A dodecomino in the magnetic field B = 1.5

· · · ■ ■
■ ■ ■ ■ ·
■ ■ ■ ■ ·
■ · · ■ ·

These unit squares have the origin at the picture's lower left corner. Bound the lowest eigenvalue λ₁ of the continuum (−i∇ − A)², with curl A = B and hard walls.

Bounds, including that on |A|, are rounded outwards (lower ones down, upper ones up). Percentages come from the printed bounds.

The flux is 1.5×12/2π = 2.86 quanta. Take A = B(0.1x − 0.6y + 0.8, 0.4x − 0.1y − 0.8).

hull corner | A/B | squared
(0, 0) | (0.8, −0.8) | 1.28
(4, 0) | (1.2, 0.8) | 2.08
(5, 3) | (−0.5, 0.9) | 1.06
(5, 4) | (−1.1, 0.8) | 1.85
(3, 4) | (−1.3, 0) | 1.69
(0, 3) | (−1, −1.1) | 2.21

So |A| ≤ 1.49B, and by the triangle inequality no √λₙ moves faster than 1.49 per unit of B. If the bound so carried for level n exceeds Ritz value n − 1, Lehmann–Goerisch restores tight lower bounds below n. Each step thus spends at least one level. At B = 0, where Lehmann–Goerisch starts the chain from Liu's bound on a higher level, 2.9757 ≤ λ₁ ≤ 2.9759. Each row carries one bound to the next field, checks it against the Ritz value below it, and encloses λ₁ there.

at the old B | new B | carried bound | Ritz | λ₁
λ₂₅ ≥ 35.80 | 0.11 | (√35.80 − 0.1639)² ≥ 33.86 | λ₂₄ ≤ 33.38 | 2.976 to 2.978
λ₂₄ ≥ 33.06 | 0.12 | (√33.06 − 0.0149)² ≥ 32.88 | λ₂₃ ≤ 32.35 | 2.977 to 2.978
λ₂₂ ≥ 31.88 | 0.17 | (√31.88 − 0.0745)² ≥ 31.04 | λ₂₁ ≤ 30.55 | 2.978 to 2.979
λ₂₁ ≥ 30.26 | 0.21 | (√30.26 − 0.0596)² ≥ 29.60 | λ₂₀ ≤ 29.36 | 2.980 to 2.981
λ₁₉ ≥ 28.78 | 0.41 | (√28.78 − 0.298)² ≥ 25.67 | λ₁₈ ≤ 25.39 | 2.993 to 2.994
λ₁₇ ≥ 24.91 | 0.49 | (√24.91 − 0.1192)² ≥ 23.73 | λ₁₆ ≤ 23.55 | 3.001 to 3.002
λ₁₆ ≥ 23.37 | 0.51 | (√23.37 − 0.0298)² ≥ 23.08 | λ₁₅ ≤ 22.84 | 3.003 to 3.004
λ₁₅ ≥ 22.69 | 0.55 | (√22.69 − 0.0596)² ≥ 22.12 | λ₁₄ ≤ 21.88 | 3.007 to 3.008
λ₁₄ ≥ 21.72 | 0.66 | (√21.72 − 0.1639)² ≥ 20.21 | λ₁₃ ≤ 20.04 | 3.021 to 3.023
λ₁₃ ≥ 20.02 | 0.81 | (√20.02 − 0.2235)² ≥ 18.06 | λ₁₂ ≤ 17.88 | 3.045 to 3.046
λ₁₂ ≥ 17.84 | 0.84 | (√17.84 − 0.0447)² ≥ 17.46 | λ₁₁ ≤ 17.31 | 3.050 to 3.051
λ₁₁ ≥ 17.26 | 0.96 | (√17.26 − 0.1788)² ≥ 15.80 | λ₁₀ ≤ 15.68 | 3.073 to 3.074
λ₁₀ ≥ 15.63 | 1.01 | (√15.63 − 0.0745)² ≥ 15.04 | λ₉ ≤ 14.96 | 3.083 to 3.084
λ₉ ≥ 14.88 | 1.16 | (√14.88 − 0.2235)² ≥ 13.20 | λ₈ ≤ 13.05 | 3.117 to 3.118
λ₈ ≥ 13.00 | 1.25 | (√13.00 − 0.1341)² ≥ 12.05 | λ₇ ≤ 11.95 | 3.140 to 3.141
λ₇ ≥ 11.88 | 1.34 | (√11.88 − 0.1341)² ≥ 10.97 | λ₆ ≤ 10.86 | 3.164 to 3.165
λ₆ ≥ 10.79 | 1.38 | (√10.79 − 0.0596)² ≥ 10.40 | λ₅ ≤ 10.25 | 3.175 to 3.177
λ₅ ≥ 10.17 | 1.49 | (√10.17 − 0.1639)² ≥ 9.151 | λ₄ ≤ 8.982 | 3.208 to 3.209
λ₄ ≥ 8.893 | 1.5 | (√8.893 − 0.0149)² ≥ 8.804 | λ₃ ≤ 7.076 | 3.21179 to 3.21200

After 19 steps with 1711 quintic functions (9.1 s), 3.21179 ≤ λ₁ ≤ 3.21200, a width of 0.089% of the magnetic shift, which is about 3.21200 − 2.9757 = 0.2363. Also 4.651 ≤ λ₂ ≤ 4.653 and 7.073 ≤ λ₃ ≤ 7.076. The Landau bound λ₁ ≥ B reaches 47% of λ₁, and the diamagnetic bound, which is the field-free 2.9757, reaches 93%. Uncertified, the field-free state has the position covariance C ≈ [0.588, 0.012; 0.012, 0.144], so its shift B² det C/tr C ≈ 0.260 in the best linear gauge is 1.10 times the true one.